Effective mass along ∇x from the ground state's density, in a face-centred cubic lattice with space group F4̄3m

In the infinite continuum, H = −∇² + (∇²√ρ)/√ρ has ground state √ρ, where

ρ = 1 − 0.35 C₁ − 0.15 C₂ − 0.04 C₃
C₁ = cos x cos y cos z
C₂ = sin x sin y sin z
C₃ = cos(2x + 2y) + cos(2x − 2y) + cyclic

For small k along ∇x the lowest band is φ|k|². Bound φ = m/m*, which is also a mean-field condensate's superfluid fraction at this density. “+ cyclic” adds the two images, under x → y → z → x, of all the terms before it in its sum.

Bounds are rounded outwards (lower ones down, upper ones up). Percentages come from the printed numbers.

For periodic u, the state √ρ exp(iκ(x + u)) has energy κ²J, where J = ⟨ρ|∇(x + u)|²⟩ is a mean over the cell. The best u is exact to order κ², so φ = min J. Subdividing the cell proves 0.4 ≤ ρ ≤ 1.2, so φ ≥ 0.4. By Cauchy–Schwarz, any conserved current also gives a lower bound. A uniform one gives φ ≥ 1/⟨1/ρ⟩ ≥ 0.97, and straight streamlines (Leggett) the mean of each line's harmonic mean, φ ≥ 0.97. At fixed x, ρ averages to 1, so no u(x) improves on φ ≤ 1.

Any u has a residual r = ∇·ρ∇(x + u), and correcting it would lower J by exactly ⟨r (−∇·ρ∇)⁻¹ r⟩. Replacing ρ there by its extremes puts the minimum between J − R/0.4 and J − R/1.2, where R = ⟨r (−∇²)⁻¹ r⟩. These 19 waves are needed, with −∇²f = tf:

wave | t | mean square
f₁ = cos x sin y sin z | 3 | 1/8
f₂ = sin x cos y cos z | 3 | 1/8
f₃ = sin 2x cos 2y + sin 2x cos 2z | 8 | 1/2
f₄ = sin 2x | 4 | 1/2
f₅ = sin 2y sin 2z | 8 | 1/4
f₆ = cos 3x sin y sin z | 11 | 1/8
f₇ = sin 3x cos y cos z | 11 | 1/8
f₈ = cos x sin 3y sin z + cos x sin y sin 3z | 11 | 1/4
f₉ = sin x cos 3y cos z + sin x cos y cos 3z | 11 | 1/4
f₁₀ = cos 2x sin 2y sin 2z | 12 | 1/8
f₁₁ = sin 2x cos 2y cos 2z | 12 | 1/8
f₁₂ = sin 4x | 16 | 1/2
f₁₃ = cos 3x sin 3y sin z + cos 3x sin y sin 3z | 19 | 1/4
f₁₄ = sin 3x cos 3y cos z + sin 3x cos y cos 3z | 19 | 1/4
f₁₅ = cos x sin 3y sin 3z | 19 | 1/8
f₁₆ = sin x cos 3y cos 3z | 19 | 1/8
f₁₇ = sin 4x cos 2y cos 2z | 24 | 1/8
f₁₈ = sin 2x cos 4y cos 2z + sin 2x cos 2y cos 4z | 24 | 1/4
f₁₉ = sin 4x cos 4y + sin 4x cos 4z | 32 | 1/2

∇x·∇C₁ = −f₂, ∇x·∇C₂ = f₁ and ∇x·∇C₃ = −4 f₃. So u = 0 has r = −0.15 f₁ + 0.35 f₂ + 0.16 f₃ and R = 0.15²×(1/8)/3 + 0.35²×(1/8)/3 + 0.16²×(1/2)/8 ≈ 0.007642, giving 0.9808 ≤ φ ≤ 0.9937. Next vary u in f₁, f₂ and f₃.

−∇·(C₁∇f₁) = (1/2) f₅ + (3/4) f₁₀
−∇·(C₂∇f₁) = −(1/2) f₃ + (1/4) f₄ + (3/4) f₁₁
−∇·(C₃∇f₁) = (1/2) f₁ − 3 f₆ + (7/2) f₁₃ + (7/2) f₁₅
−∇·(C₁∇f₂) = (1/2) f₃ + (1/4) f₄ + (3/4) f₁₁
−∇·(C₂∇f₂) = (1/2) f₅ − (3/4) f₁₀
−∇·(C₃∇f₂) = (1/2) f₂ + 3 f₇ + (7/2) f₁₄ + (7/2) f₁₆
−∇·(C₁∇f₃) = 2 f₂ + 4 f₇ + 2 f₉ + 3 f₁₄
−∇·(C₂∇f₃) = −2 f₁ + 4 f₆ + 2 f₈ − 3 f₁₃
−∇·(C₃∇f₃) = 4 f₃ + 8 f₁₂ + 24 f₁₇ + 12 f₁₈ + 8 f₁₉

With coefficients c₁, c₂ and c₃, J = 1 + 0.0375 c₁ − 0.0875 c₂ − 0.16 c₃ + 0.3725 c₁² + 0.075 c₁c₃ + 0.3725 c₂² − 0.175 c₂c₃ + 3.92 c₃². Near its minimum, u = −0.05 f₁ + 0.12 f₂ + 0.02 f₃ has J ≈ 0.991793 and
r = −0.007 f₁ + 0.0064 f₂ + 0.02795 f₃ + 0.008625 f₄ + 0.00025 f₅ + 0.018 f₆ + 0.0424 f₇ + 0.006 f₈ + 0.014 f₉ − 0.026625 f₁₀ + 0.025875 f₁₁ + 0.0064 f₁₂ − 0.016 f₁₃ + 0.0378 f₁₄ − 0.007 f₁₅ + 0.0168 f₁₆ + 0.0192 f₁₇ + 0.0096 f₁₈ + 0.0064 f₁₉.
Then R ≈ 0.000135 (its largest parts being 36% from f₃, 15% from f₇ and 14% from f₁₄), so 0.99145 ≤ φ ≤ 0.99169. The best u has the symmetry of ∇x·∇ρ, and all such waves up to a cutoff give:

symmetrized waves in u | J ≤ | φ ≥ | φ ≤ | width/(1 − φ) | time
5 with t ≤ 8 | 0.99173 | 0.99149 | 0.99166 | 2.0% | 1 ms
11 with t ≤ 12 | 0.991670 | 0.991554 | 0.991632 | 0.93% | 0.8 ms
29 with t ≤ 27 | 0.9916178 | 0.9916096 | 0.9916151 | 0.066% | 1 ms
66 with t ≤ 52 | 0.99161399 | 0.99161374 | 0.99161391 | 0.0020% | 2 ms

So 1.00845701 ≤ m*/m ≤ 1.00845719. Second order in ρ − 1 gives 1 − 0.007642, which is provably too high, by about 8.9% of 1 − φ.

Changing the modulation gives:

ρ | second order | certified φ
1 − 0.175 C₁ − 0.075 C₂ − 0.02 C₃ | 0.99809 | [0.99801, 0.99802]
1 + 0.175 C₁ + 0.075 C₂ + 0.02 C₃ | 0.99809 | [0.99815, 0.99816]
1 − 0.15 C₂ − 0.04 C₃ | 0.99746 | [0.99732, 0.99733]
1 − 0.35 C₁ − 0.04 C₃ | 0.99330 | [0.99265, 0.99266]
1 − 0.35 C₁ − 0.15 C₂ | 0.99396 | [0.99389, 0.99390]